Lattice gas on the trellis lattice, with a hard core, V₂′ and V₃

The infinite trellis lattice has sites (0,0), (0,1), repeated with periods (2,0) and (1,2), with metric R² = x² + 3y². Each site has an occupation n = 0 or 1, and H = Σ V nᵢnⱼ, counting each pair once, with couplings labelled by symmetry class. No two particles may form a pair of class 1 or 2.

class | R² | example | pairs per site
1 | 3 | (0,0) to (0,1) | 1/2
2 | 4 | (1,−1) to (0,0) | 1
2′ | 4 | (0,0) to (2,0) | 1
3 | 7 | (0,0) to (2,1) | 1

Bound the least energy per site E₀ at each density θ from 0 to close packing, for (V₂′, V₃) = (20, 13) and (6, −1).

With spatial averages θ = ⟨n⟩ and P = ⟨nᵢnⱼ⟩, the energy per site is E = V₂′P₂′ + V₃P₃. An inequality that holds in every state of a small cluster can be averaged over all the cluster's symmetry images. That makes it a linear constraint on these moments in any configuration, periodic or not. Below, a, b, c, … are the values on a cluster's sites, in order, and brackets give the classes of their pairs. Coexisting domains of two structures attain the chord between their points (θ, E). Kanamori's method proves a chord to be E₀ by writing E minus the chord as a sum of nonnegative terms.

For (20, 13), E = 20P₂′ + 13P₃. A search of periodic cells suggests these structures, with moments (θ, P₂′, P₃):
I: the empty lattice; (0, 0, 0); E = 0
II: particles only where 2x − y ≡ 0 mod 8 (4-site cell); (1/4, 0, 0); E = 0
III: particles only where 2x − y ≡ 0, 1 mod 6 (6-site cell); (1/3, 0, 1/6); E = 13/6
IV: particles only where y ≡ 0 mod 2 (2-site cell); (1/2, 1/2, 0); E = 10

Chord I–II is exact, as E = 20P₂′ + 13P₃ ≥ 0.
On the rectangle a (0,0), b (2,0), c (0,1), d (2,1) [ac, bd excluded; ab, cd in class 2′; ad, bc in 3], the integer N = a+b+c+d has ⟨N⟩ = 4θ and ⟨N²⟩ = 4θ + 4P₂′ + 4P₃, so (N−1)(N−2) ≥ 0 gives L₁ = 1 − 4θ + 2P₂′ + 2P₃ ≥ 0.
Chord II–III is exact, as E − (26θ − 13/2) = (13/2)L₁ + 7P₂′ ≥ 0.
On the equilateral triangle a (1,−1), b (0,0), c (2,0) [ab, ac excluded; bc in 2′], (a+b+c−1)(a+b+c−2) ≥ 0 gives L₂ = 1 − 3θ + P₂′ ≥ 0.
Chord III–IV is exact, as E − (47θ − 27/2) = (13/2)L₁ + 7L₂ ≥ 0.
On (0,0), (2,0) [in class 2′], L₃ = ⟨b(1−a)⟩ = θ − P₂′ ≥ 0.
Also 1/2 − θ = (1/2)L₂ + (1/2)L₃, so IV is close-packed.

So at chemical potential μ the ground state has θ = 1/4 for 0 < μ < 26 and θ = 1/3 for 26 < μ < 47. A linear program at fixed θ also bounds E₀, starting from the range that the one-site moment leaves each term alone (Fréchet's inequalities). The table gives its bound at the θ of II, III and IV as larger clusters are admitted, and the worst gap there, relative to |E| = 10 of IV.

θ | 1/4 | 1/3 | 1/2 | gap
each term alone (Fréchet) | 0 | 0 | 0 | 100%
plus L on ≤ 3 sites | 0 | 0 | 10 | 22%
plus L on ≤ 4 sites | 0 | 13/6 | 10 | 0

For (6, −1), E = 6P₂′ − P₃. The candidates are:
I: θ = 0, E = 0
V: particles only at (0,0), (2,1), with periods (4,0), (2,4) (8-site cell); (1/4, 0, 1/4); E = −1/4
III: θ = 1/3, E = −1/6
VI: particles only where 2x − 7y ≡ 0, 1, 4, 17, 20, 21 mod 32 (16-site cell); (3/8, 1/8, 3/16); E = 9/16
VII: particles only where 12x + y ≡ 0, 2, 5, 9, 10, 15, 16, 20, 23, 25, 26, 29 mod 30 (30-site cell); (2/5, 1/5, 1/6); E = 31/30
IV: θ = 1/2, E = 3

On (0,0), (2,0), (0,1) [ac excluded; ab in 2′; bc in 3], (a−b+c)(a−b+c−1) ≥ 0 gives L₄ = θ − P₂′ − P₃ ≥ 0.
Chord I–V is exact, as E + θ = L₄ + 7P₂′ ≥ 0.
On (0,0), (2,1), (1,2) [bc excluded; ab in 3; ac in a further class 5, with R² = 13], (b+c−a)(b+c−a−1) ≥ 0 gives θ − P₃ − P₅ ≥ 0. On a (0,0), b (0,1), c (−1,2), d (1,2) [ab, bc, bd excluded; cd in 2′; ac, ad in 5], N = a+b+c+d has ⟨N⟩ = 4θ and ⟨N²⟩ = 4θ + 2P₂′ + 4P₅, so (N−1)(N−2) ≥ 0 gives 1 − 4θ + P₂′ + 2P₅ ≥ 0. Adding these two with weights 2 and 1 cancels P₅ and leaves L₅ = 1 − 2θ + P₂′ − 2P₃ ≥ 0.
Chord V–III is exact, as E − (θ − 1/2) = (1/2)L₅ + (11/2)P₂′ ≥ 0.
Chord III–VI is exact, as E − ((35/2)θ − 6) = (11/2)L₂ + (1/2)L₅ ≥ 0.
On a (−1,−1), b (1,−1), c (−2,0), d (0,0), e (2,0), f (−2,1), g (0,1), k (2,1), l (−1,2), m (1,2), o (3,2), add these lines, whose means follow the arrows:
  k − (a + b + m + o) − 2l → −5θ
  ab + lm − (de + gk) → 0, in class 2′
  −(cg + df) − 2(dk + eg) → −6P₃
  eo − bk → 0, in class 5
  lo − fk → 0, in a further class 6, with R² = 16
Over 197 allowed states the least sum is −3, so L₆ = 3 − 5θ − 6P₃ ≥ 0.
Chord VI–VII is exact, as E − ((113/6)θ − 13/2) = 6L₂ + (1/6)L₆ ≥ 0.
On a (−1,−1), b (1,−1), c (3,−1), d (−2,0), e (0,0), f (2,0), g (4,0), k (−2,1), l (0,1), m (2,1), o (4,1), p (−1,2), r (1,2), s (3,2), t (−1,3), u (1,3), v (3,3), add:
  2u − (k + o) − 2b − 3(a + c + p + s) − 4r → −18θ
  ab + bc + pr + rs − 2(ef + lm + tu + uv) → −4P₂′
  −2(dl + ek + fo + gm + pu + rt + rv + su) − 4(em + fl) → −24P₃
  2(kt + ov) − (ak + bl + bm + co) → 0, in class 5
  2ac − (df + eg) → 0, in class 6
Over 3,590 allowed states the least sum is −12, so L₇ = 6 − 9θ − 2P₂′ − 12P₃ ≥ 0.
Chord VII–IV is not proved: E − ((59/3)θ − 185/27) = (179/27)L₂ + (5/9)L₄ + (1/27)L₇ ≥ 0 falls 1/54 short, at moments (4/9, 1/3, 1/9) for which no structure was found.
So θ = 1/4 for −1 < μ < 1, θ = 1/3 for 1 < μ < 35/2 and θ = 3/8 for 35/2 < μ < 113/6. This leaves out the structures next to an unproved chord. At θ = 1/2 the linear program's bound, with Fréchet's inequalities always kept, drops from 3 to 53/20 without L₂ and 71/24 without L₄. No other single L matters there.

The searches whose results were kept took 0.7 s.